A one-dimensional cluster A₂BC with contact forces

The real line holds two bosons A of mass 1, one particle B of mass 9 and one particle C of mass 1. H = Σpᵢ²/2mᵢ + Σgᵢⱼδ(xᵢ − xⱼ) over six pairs (ħ = 1), where g(AA) = −2, g(AB) = 0, g(AC) = −1 and g(BC) = −1. Is A₂BC stable, and where is the bottom E of its spectrum?

Decimal bounds, including those on the margin of stability, are rounded outwards (lower ones down, upper ones up). Percentages come from the printed bounds.

A pair of reduced mass μ has the cusp exp(−κ|x|), with κ = −μg: κ(AA) = 2 × 1/2 = 1, κ(AB) = 0 × 9/10 = 0, κ(AC) = 1 × 1/2 = 1/2 and κ(BC) = 1 × 9/10 = 9/10. So A₂ is bound at −½ × 1 × 2 = −1, AC is bound at −½ × 1/2 × 1 = −1/4 and BC is bound at −½ × 9/10 × 1 = −9/20.

Hall–Post: the internal kinetic energy is the sum of the pairs' relative ones with weights (mᵢ + mⱼ)/12, and each weight divides that pair's energy. That gives E ≥ −1/(1/6) − 2 × (1/4)/(1/6) − (9/20)/(5/6) = −477/50 = −9.5400.

Barta: E is at least the least Hψ/ψ of any positive ψ. The product ψ of the six cusps cancels every δ, and decays in each gap at the rate a = Σκ of the pairs spanning it. With vᵢ = −∂ᵢ ln ψ/mᵢ, the six orderings up to reflection have
ordering | a | v | Hψ/ψ = −Σ½mv² | probability
AABC | 3/2, 1, 19/10 | −3/2, 1/2, −1/10, 19/10 | −9/8 − 1/8 − 9/200 − 361/200 = −31/10 | 27/152
AACB | 3/2, 1, 9/10 | −3/2, 1/2, 1/10, 1/10 | −9/8 − 1/8 − 1/200 − 9/200 = −13/10 | 3/8
ABAC | 3/2, 12/5, 19/10 | −3/2, −1/10, 1/2, 19/10 | −9/8 − 9/200 − 1/8 − 361/200 = −31/10 | 45/608
ABCA | 3/2, 12/5, 3/2 | −3/2, −1/10, 9/10, 3/2 | −9/8 − 9/200 − 81/200 − 9/8 = −27/10 | 3/32
ACAB | 3/2, 12/5, 9/10 | −3/2, −9/10, 3/2, 1/10 | −9/8 − 81/200 − 9/8 − 9/200 = −27/10 | 5/32
BAAC | 9/10, 12/5, 19/10 | −1/10, −3/2, 1/2, 19/10 | −9/200 − 9/8 − 1/8 − 361/200 = −31/10 | 75/608
The least value, in AABC, ABAC and BAAC, proves E ≥ −31/10 = −3.1000. The probabilities go as 1/Πa, and averaging gives E ≤ −93/40 = −2.3250.

The v need not be a gradient. Squaring ∂ᵢ + mᵢvᵢ proves E ≥ −max Σ½mv² whenever the separation speeds of two neighbours, before and after their exchange, add up to at least −2g: 4 for AA, 0 for AB, 2 for AC and 2 for BC. The optimum rounds to this, with v reversed and negated in mirror images.
ordering | v | Σ½mv²
AABC | −1.52, 0.48, −0.06, 1.59 | 2.55065
AACB | −2.11, −0.11, −0.09, 0.26 | 2.54035
ABAC | −1.34, −0.1, 0.44, 1.74 | 2.5534
ABCA | −1.31, −0.13, 0.87, 1.57 | 2.545
ACAB | −1.68, −0.68, 1.3, 0.12 | 2.5522
BAAC | −0.11, −1.35, 0.65, 1.65 | 2.5382
In AABC, for instance, AA has 2 × 2 = 4, AB has −0.54 + 0.54 = 0 with ABAC and BC has 1.65 + 0.35 = 2 with AACB. Hence E ≥ −2.5534.

For an upper bound, let the rate in a gap depend freely on the two groups that it separates: a = 1.6 for A–ABC, 1.4 for B–A₂C, 1.7 for C–A₂B, 1.4 for A₂–BC and 2.5 for AB–AC.
ordering | probability | v | Σ½mv² | contacts Σga
AABC | 0.2133 | −1.6, 0.2, −1/30, 1.7 | 2.750 | −3.2 − 1.7 = −4.9
AACB | 0.2589 | −1.6, 0.2, 0, 7/45 | 1.409 | −3.2 − 1.4 − 1.4 = −6
ABAC | 0.1194 | −1.6, −0.1, 0.8, 1.7 | 3.090 | −1.7
ABCA | 0.1269 | −1.6, −0.1, 0.9, 1.6 | 3.010 | −2.5 − 1.6 = −4.1
ACAB | 0.1450 | −1.6, −0.9, 1.1, 7/45 | 2.399 | −1.6 − 2.5 = −4.1
BAAC | 0.1365 | −7/45, −1.1, 0.8, 1.7 | 2.479 | −5 − 1.7 = −6.7
The unrounded entries give E ≤ −2.4424, and sums of 3, 8 and 24 such functions, with identical particles told apart and then symmetrized, give −2.4651, −2.4789 and −2.4847 (1.0 s).

Against E ≤ −2.4847, relative gaps are 284% for Hall–Post, 25% for Barta and 2.5% for the unrounded v, whose bound is −2.5467 (9 ms). Uncertified, the optimum's multipliers (and the trial state) give probability 0.172 (0.222) to AACB, 0.251 (0.220) to AABC and 0.164 (0.144) to BAAC, the trial state's three likeliest orderings, while ⟨δ⟩ is 1.12 (1.12) for AA, 0.59 (0.68) for AB, 0.86 (0.84) for AC and 1.12 (1.06) for BC.

The same bound on the fragments gives thresholds of at least −1.8832 for B + A₂C, −29/20 for A₂ + BC, at least −1.0001 for C + A₂B, at least −0.7971 for A + ABC and −1/4 for AB + AC. So A₂BC is stable, by at least 0.6015, or about 24% of |E|.